Band bottom of a body-centred cubic array of quantum dots with space group Im3̄m

A particle in the infinite continuum has H = −∇²/(4π²) + V. The cell is spanned by perpendicular vectors of length 1, with the extra translation (1/2, 1/2, 1/2). With centres in fractional coordinates, V = −15 in balls of radius 0.15 centred at (0, 0, 0.3), (0, 0, 0.7), (0, 0.3, 0), (0, 0.7, 0), (0.2, 1/2, 1/2) and (0.3, 0, 0); and V = 0 elsewhere. Bound its least energy E₀.

Bounds are rounded outwards (lower ones down, upper ones up), and each term in a sum's upper bound is rounded up. Percentage widths come from the printed numbers.

The balls fill f = 12×(4π/3)×0.15³ ≈ 0.169646 of the cell. So ⟨V⟩ ≈ −2.5447, its variance is σ² ≈ 31.695, and −15 ≤ E₀ ≤ −2.54. Wave vectors are listed in the reciprocal basis, so exp(2πi G·r) is periodic for integers G = (h, j, l) with h + j + l even, and |G|² = h² + j² + l². The ground state is periodic, and every wave but the constant has kinetic energy t = |G|² ≥ 2. Temple's bound fails, since 2 − 15 doesn't exceed ⟨V⟩. Capping all those t at 2 lowers H to 2 + V minus 2 times the projector on the constant. So E is a lower bound if 2 + V − E is positive, with harmonic mean at least 2. At E = −13.39 that mean is 1/(0.169646/0.39 + 0.830354/15.39) ≈ 2.045.

The Fourier coefficients are V(G) = V f F S, where F = 3(sin x − x cos x)/x³ at x = 2π|G| × radius, and S is the mean of exp(−2πi G·r) over the centres. Let w sum |V(G)|² over a set of equivalent G, so that by Parseval the w total σ². Off the constant, H ≥ t − 15, so by the Schur complement any E below −13 with Σ w/(t − 15 − E) ≤ ⟨V⟩ − E is a lower bound. Try E = −13.17, with F and w calculated from unrounded values:

G | count | t | x | F | S | w | w/(t − 1.83) ≤
(1, 1, 0) | 12 | 2 | 1.33 | 0.833 | 0.127 | 0.8746 | 5.145
(2, 0, 0) | 6 | 4 | 1.88 | 0.687 | 0.397 | 2.889 | 1.332
(2, 1, 1) | 24 | 6 | 2.31 | 0.559 | −0.476 | 10.99 | 2.636
(2, 2, 0) | 12 | 8 | 2.67 | 0.448 | −0.206 | 0.661 | 0.108
(3, 1, 0) | 24 | 10 | 2.98 | 0.352 | 0.5 | 4.802 | 0.588
(2, 2, 2) | 8 | 12 | 3.26 | 0.269 | −0.809 | 2.448 | 0.241
(3, 2, 1) | 48 | 14 | 3.53 | 0.198 | −0.103 | 0.129 | 0.011
(4, 0, 0) | 6 | 16 | 3.77 | 0.138 | 0.770 | 0.437 | 0.031

The remaining 8.464, or 27% of σ², has t ≥ 18 and adds at most 0.524. The total, 10.616, is under ⟨V⟩ − E ≥ 10.625, so E₀ ≥ −13.17, which beats −13.39.

In real space, cut out a ball of radius 0.2 around each dot, with a free (Neumann) wall, which can only lower the energy. These don't overlap, and H ≥ 0 between them. At E = −9.39 the radial solution sin(qr)/r has q ≈ 14.882, no node, and u′/u ≈ −18.25 at r = 0.15. The outer solution, with decay rate 19.254 and no slope at the wall, has the lower value −18.27 there. Joined, they make a positive u with Hu ≥ Eu, so E₀ ≥ −9.39, which is better than −13.17.

Now keep all waves below t = Λ, and write [g] for a function's matrix in them. Schur's bound subtracts ([V²] − [V]²)/(Λ − 15 − E) from [V]. Capping the kinetic energy at Λ replaces [V] by [1/(Λ + V − E)]⁻¹ − Λ + E, since a positive g is at least [1/g]⁻¹. Either way, E is a lower bound if t plus that matrix has no eigenvalue below E.

waves | Λ | Ritz (upper) | Schur | capped | width/(⟨V⟩ − E₀) | time
1 | 2 | −2.54 | −15.46 | −13.39 | 181% | 3 ms
13 | 4 | −2.85 | −14.94 | −11.93 | 151% | 5 ms
55 | 10 | −6.16 | −12.59 | −9.60 | 57% | 10 ms
141 | 18 | −8.14 | −9.71 | −8.99 | 14% | 22 ms
381 | 34 | −8.48 | −8.84 | −8.75 | 4.5% | 0.2 s
959 | 62 | −8.546 | −8.662 | −8.646 | 1.7% | 1.8 s

So −8.646 ≤ E₀ ≤ −8.546. The table's percentages take ⟨V⟩ − E₀ as 6.0013. From 141 waves on, the width falls about as Λ^−1.7. The Ritz state has kinetic energy 4.3, and 86% of its weight in the balls, which fill 17%.

Second-order perturbation theory has Σw/t ≈ 0.437 + 0.722 + 1.832 + 0.083 + 0.480 + 0.204 + 0.009 + 0.027, plus at most 0.471. Its energy, in [−6.81, −6.33], is provably too high.

At other strengths:

V scaled by | ⟨V⟩ | capped, one wave | E₀ from 381 waves
−1 | 2.54 | 0.30 | [0.913, 0.972]
0.25 | −0.64 | −2.31 | [−0.976, −0.956]
1 | −2.54 | −13.39 | [−8.75, −8.48]
4 | −10.18 | −58.35 | [−52.2, −51.0]